Making a bootstrap see the offset charge of two capacitively coupled Josephson junctions

Superconducting islands 1 and 2 and the ground, 0, are joined by the junctions 1–2 (area 2) and 2–0. A junction of the default area, 1, has capacitance C and Josephson energy 0.25, in units of e²/2C. A further capacitance C joins each of 1–0 and 2–0. H = 4(n − g)ᵀc⁻¹(n − g) + V, where c is the capacitance matrix in units of C, nⱼ = −i ∂/∂φⱼ counts Cooper pairs, with no cut-off, the offset charges are g = (0.1, 0.75), and
  V = −0.25 cos φ₂ − 0.5 cos(φ₁ − φ₂).
Bound the ground energy E₀.

Bounds, including those on the charging energy, ε and the shift, are rounded outwards (lower ones down, upper ones up). Gaps and percentages come from the printed numbers.

Here c = [3, −2; −2, 4], so the charging energy at g = 0 is 2n₁² + 2n₁n₂ + 1.5n₂². With the offsets it is 2n₁² + 2n₁n₂ + 1.5n₂² − 1.9n₁ − 2.45n₂ + 1.01375. With uⱼ = exp(iφⱼ), n − g has the same commutators as n, so squares alone can't prove more than the ground energy at g = 0. But charges are integers, which makes each of these products P nonnegative:
  n₁(n₁ − 1), n₂(n₂ − 1), (n₁ + n₂)(n₁ + n₂ − 1), (n₁ − n₂)(n₁ − n₂ + 1)

Subtracting
  0.2n₂(n₂ − 1) + 0.1(n₁ + n₂)(n₁ + n₂ − 1)
leaves the charging energy 1.9n₁² + 1.8n₁n₂ + 1.2n₂² − 1.8n₁ − 2.15n₂ + 1.01375, which is at least 0.0435 for all real n. Its offset can only raise the energy, so E₀ ≥ 0.0435 + min ε, where ε is the local energy of any exp F under 1.9n₁² + 1.8n₁n₂ + 1.2n₂² + V. Take
  F = 0.17 cos φ₂ + 0.29 cos(φ₁ − φ₂)
  ∂₁F = −0.29 sin(φ₁ − φ₂)
  ∂₂F = −0.17 sin φ₂ + 0.29 sin(φ₁ − φ₂)
  ε = −0.072005 − 0.01479 cos φ₁ − 0.046 cos φ₂ − 0.123 cos(φ₁ − φ₂) + 0.01734 cos 2φ₂ + 0.01479 cos(φ₁ − 2φ₂) + 0.054665 cos(2φ₁ − 2φ₂)
A sum of squares proves ε ≥ −0.22, so E₀ ≥ −0.1765. With more harmonics,
  F = 0.01 cos φ₁ + 0.2 cos φ₂ + 0.35 cos(φ₁ − φ₂) − 0.01 cos(φ₁ − 2φ₂) − 0.01 cos(2φ₁ − 2φ₂)
  ε = −0.104135 − 0.00232 cos φ₁ − 0.0079 cos φ₂ + 0.000095 cos 2φ₁ + 0.0018 cos(φ₁ + φ₂) − 0.0347 cos(φ₁ − φ₂) + 0.02401 cos 2φ₂ + 0.0047 cos(2φ₁ − φ₂) − 0.0098 cos(φ₁ − 2φ₂) + 0.027615 cos(2φ₁ − 2φ₂) − 0.003 cos(φ₁ − 3φ₂) − 0.0002 cos(3φ₁ − 2φ₂) − 0.0068 cos(2φ₁ − 3φ₂) − 0.0091 cos(3φ₁ − 3φ₂) + 0.000155 cos(2φ₁ − 4φ₂) + 0.00032 cos(3φ₁ − 4φ₂) + 0.00026 cos(4φ₁ − 4φ₂)
Now ε ≥ −0.17, so E₀ ≥ −0.1265. On the charge states (−1, 2), (0, 0), (0, 1), (0, 2), (1, 0),
  H = [2.01375, 0, −0.25, 0, 0; 0, 1.01375, −0.125, 0, 0; −0.25, −0.125, 0.06375, −0.125, −0.25; 0, 0, −0.125, 2.11375, 0; 0, 0, −0.25, 0, 1.11375],
and the vector (0.12, 0.12, 1, 0.06, 0.22) gives E₀ ≤ −0.0426.

Level L imposes ⟨O†O⟩ ≥ 0 on products of up to L of V's exponentials, or up to L − 1 and one charge, and ⟨O†PO⟩ ≥ 0 on products of up to L − 1. The duals are checked exactly. The gap is the distance to the best upper bound, relative to the shift E₀(g) − E₀(0) ≈ 0.0541.

L | free moments | lower bound without P | with P | gap | seconds
1 | 15 | −0.171 | −0.144 | 1.8 | 0.02
2 | 67 | −0.1021 | −0.0492 | 0.053 | 0.1
3 | 167 | −0.100504 | −0.046402 | 9.9×10⁻⁴ | 2
4 | 315 | −0.10047437 | −0.04634958 | 1.6×10⁻⁵ | 18

A trial state with all |nⱼ| ≤ 15 gives E₀ ≤ −0.04634869. At g = 0, the last bound without P and a similar trial state put E₀(0) in [−0.10047437, −0.10047388], so the shift lies in [0.05412430, 0.05412568]. At level 2 the heaviest term with P is about 0.53 O†PO, with P = (n₁ + n₂)(n₁ + n₂ − 1) and O ≈ 1 − 0.1u₂ − 0.1u₁u₂⁻¹, rounded to tenths and without any smaller terms.

kept at level 3 (selected cases) | lower bound | part of the full gain
no P | −0.10051 | 0%
only ⟨P⟩ ≥ 0 | −0.06801 | 60.1%
⟨O†PO⟩ with up to one exponential | −0.04693 | 99.0%
only single islands' P | −0.04778 | 97.5%
only P = n₁(n₁ − 1) | −0.08953 | 20.3%
only P = n₂(n₂ − 1) | −0.04922 | 94.8%
only P = (n₁ + n₂)(n₁ + n₂ − 1) | −0.07212 | 52.5%
everything | −0.04641 | 100%

The last optimum without P has ⟨n⟩ = g, and its least ⟨P⟩ is ⟨n₂(n₂ − 1)⟩ = −0.13, which no integer charge allows.

As the first offset varies, with the products P shifted to follow it:

g₁ | E₀, from level 3 and a trial state
0 | [−0.015250, −0.015205]
0.2 | [−0.043150, −0.043082]
0.4 | [0.058020, 0.058050]
0.6 | [0.22125, 0.22165]
0.8 | [0.14231, 0.14245]